Heat-bath dynamics of sequences of 5 letters with forbidden neighbours

Each site of an infinite chain holds one of a, b, c, d, e. There may be no string ae, bc, bd, cb, cd, ce, db, dc, de, ea, ec or ed. All allowed configurations have equal weight. At rate 1 each site is redrawn given all the others. Bound the generator's gap Δ in equilibrium.

All bounds are rounded outwards (lower ones down, upper ones up). The percentage width comes from the printed bounds, as does the percentage after “at least”, which is rounded down.

Minus the generator is H = Σhᵢ, with projectors hᵢ = 1 − (conditional average over site i). In each context, with a dot for that site, the odds of a:b:c:d:e are
1:1:1:1:0 in a·a
1:1:0:0:0 in a·b b·a
1:0:1:0:0 in a·c c·a c·c
1:0:0:1:0 in a·d d·a d·d
1:1:0:0:1 in b·b
0:1:0:0:1 in b·e e·b e·e
Elsewhere its value is forced.
The moves connect all fillings of 3 or more sites, so only constants are invariant.

H² is H plus anticommutators, and only nearby ones can be negative. They obey {hᵢ,hⱼ} ≥ −c(hᵢ + hⱼ), with c the largest canonical correlation below 1 between the two sites, given the rest. The leading cases, one for each nonzero value:
context | joint weights | c²
a··a | [[1,1,1,1,0], [1,1,0,0,0], [1,0,1,0,0], [1,0,0,1,0], [0,0,0,0,0]] | (16x − 1)(4x − 1)² = 0, x = 1/4
a··b | [[1,1,0,0,0], [1,1,0,0,1], [1,0,0,0,0], [1,0,0,0,0], [0,0,0,0,0]] | (8x − 1)(3x − 1) = 0, x = 1/3
b··e | [[0,1,0,0,0], [0,1,0,0,1], [0,0,0,0,0], [0,0,0,0,0], [0,1,0,0,1]] | 1/6
So c ≤ 0.578: H² ≥ (1 − 2c)H has coefficient −0.156 and fails.

The transfer matrix on a, b, c, d, e is [[1,1,1,1,0], [1,1,0,0,1], [1,0,1,0,0], [1,0,0,1,0], [0,1,0,0,1]]. From (x − 1)(x⁴ − 4x³ + 2x² + 4x − 1) = 0 its top eigenvalue is 2.848, with eigenvector (1, 0.7654, 0.5412, 0.5412, 0.4142). Unrounded, these give P(aa) = 0.1499, P(ab) = 0.1147, P(ac) = 0.0811, P(ad) = 0.0811, P(ba) = 0.1147, P(bb) = 0.0878, P(be) = 0.0475, P(ca) = 0.0811, P(cc) = 0.0439, P(da) = 0.0811, P(dd) = 0.0439, P(eb) = 0.0475, P(ee) = 0.0257.

Upper bounds. A test function Σₓe^(ikx)uₓ gives Δ ≤ f/S, its Dirichlet form over its variance, per site. Below, [w] is 1 where the string w occurs and 0 elsewhere. For u = [c] − [e] at k = 0, f sums probability × rate × |change|² over one direction of each move that contributes: a(c→a)a 0.0526 × 1/4 × 1; a(c→a)c 0.0285 × 1/2 × 1; a(c→b)a 0.0526 × 1/4 × 1; a(d→c)a 0.0526 × 1/4 × 1; b(e→a)b 0.0308 × 1/3 × 1; b(e→b)b 0.0308 × 1/3 × 1; b(e→b)e 0.0167 × 1/2 × 1; c(c→a) 0.0439 × 1/2 × 1; e(e→b) 0.0257 × 1/2 × 1. S is the Fourier sum of the covariances at all distances, and both come from unrounded values. The best few distinct bounds from each length of string, with k the best multiple of π/2 or π/3 for each u:
u | mean | covariance at distance 0, 1, … | k | S | f | Δ ≤
[e] | 0.0732 | 0.0679, 0.0204, 0.0127 | 0 | 0.173 | 0.0417 | 0.242
[a] − [e] | 0.354 | 0.375, 0.0506, 0.0600 | 0 | 0.748 | 0.235 | 0.315
[b] − [c] | 0.125 | 0.359, 0.116, 0.0641 | 0 | 0.9038 | 0.2235 | 0.248
[c] − [e] | 0.0518 | 0.196, 0.0669, 0.0462 | 0 | 0.5427 | 0.1174 | 0.217
[be] | 0.0475 | 0.0453, −0.00226, 0.00360 | 0 | 0.058572 | 0.025066 | 0.428
[ee] | 0.0257 | 0.0251, 0.00837, 0.00251 | 0 | 0.0547 | 0.0347 | 0.635
Optimizing u on 2, 3, 4 sites (8, 24, 68 parameters, 0.04 s) gives Δ ≤ 0.0958, 0.0903, 0.0889 at k = 0.

Lower bounds. Let εₘ be the least nonzero level of m consecutive terms with the worst fixed boundary. Terms more than 1 apart commute, so their products are ≥ 0, and ‖h‖ ≤ 1. Squaring the block and adding its translates, as Knabe did, then gives Δ ≥ (mεₘ − 1)/(m − 1), which no length below makes positive. Gosset and Mozgunov's weights j(m + 1 − j) on the terms give (35/32)(ε₅ − 1/7) at m = 5. A semidefinite program also finds a γ for which H² − γH splits into positive m-term pieces and positive distant products, so Δ ≥ γ.
m | largest matrix | εₘ ≥ | that boundary | Gosset–Mozgunov | unknowns in the program | γ | seconds
2 | 10 | 0.4226 | a…b | none | 20 | fails (≈ −0.14) | 0.05
3 | 29 | 0.2541 | a…b | none | 230 | fails (≈ −0.032) | 0.2
4 | 81 | 0.1928 | b…b | none | 2061 | 0.0591 | 4
5 | 230 | 0.1549 | b…b | 0.0131 | – | not run | 0.2

So 0.0591 ≤ Δ ≤ 0.0889, a width of 34% of the upper bound. The level ε₅ exceeds Δ by at least 74%.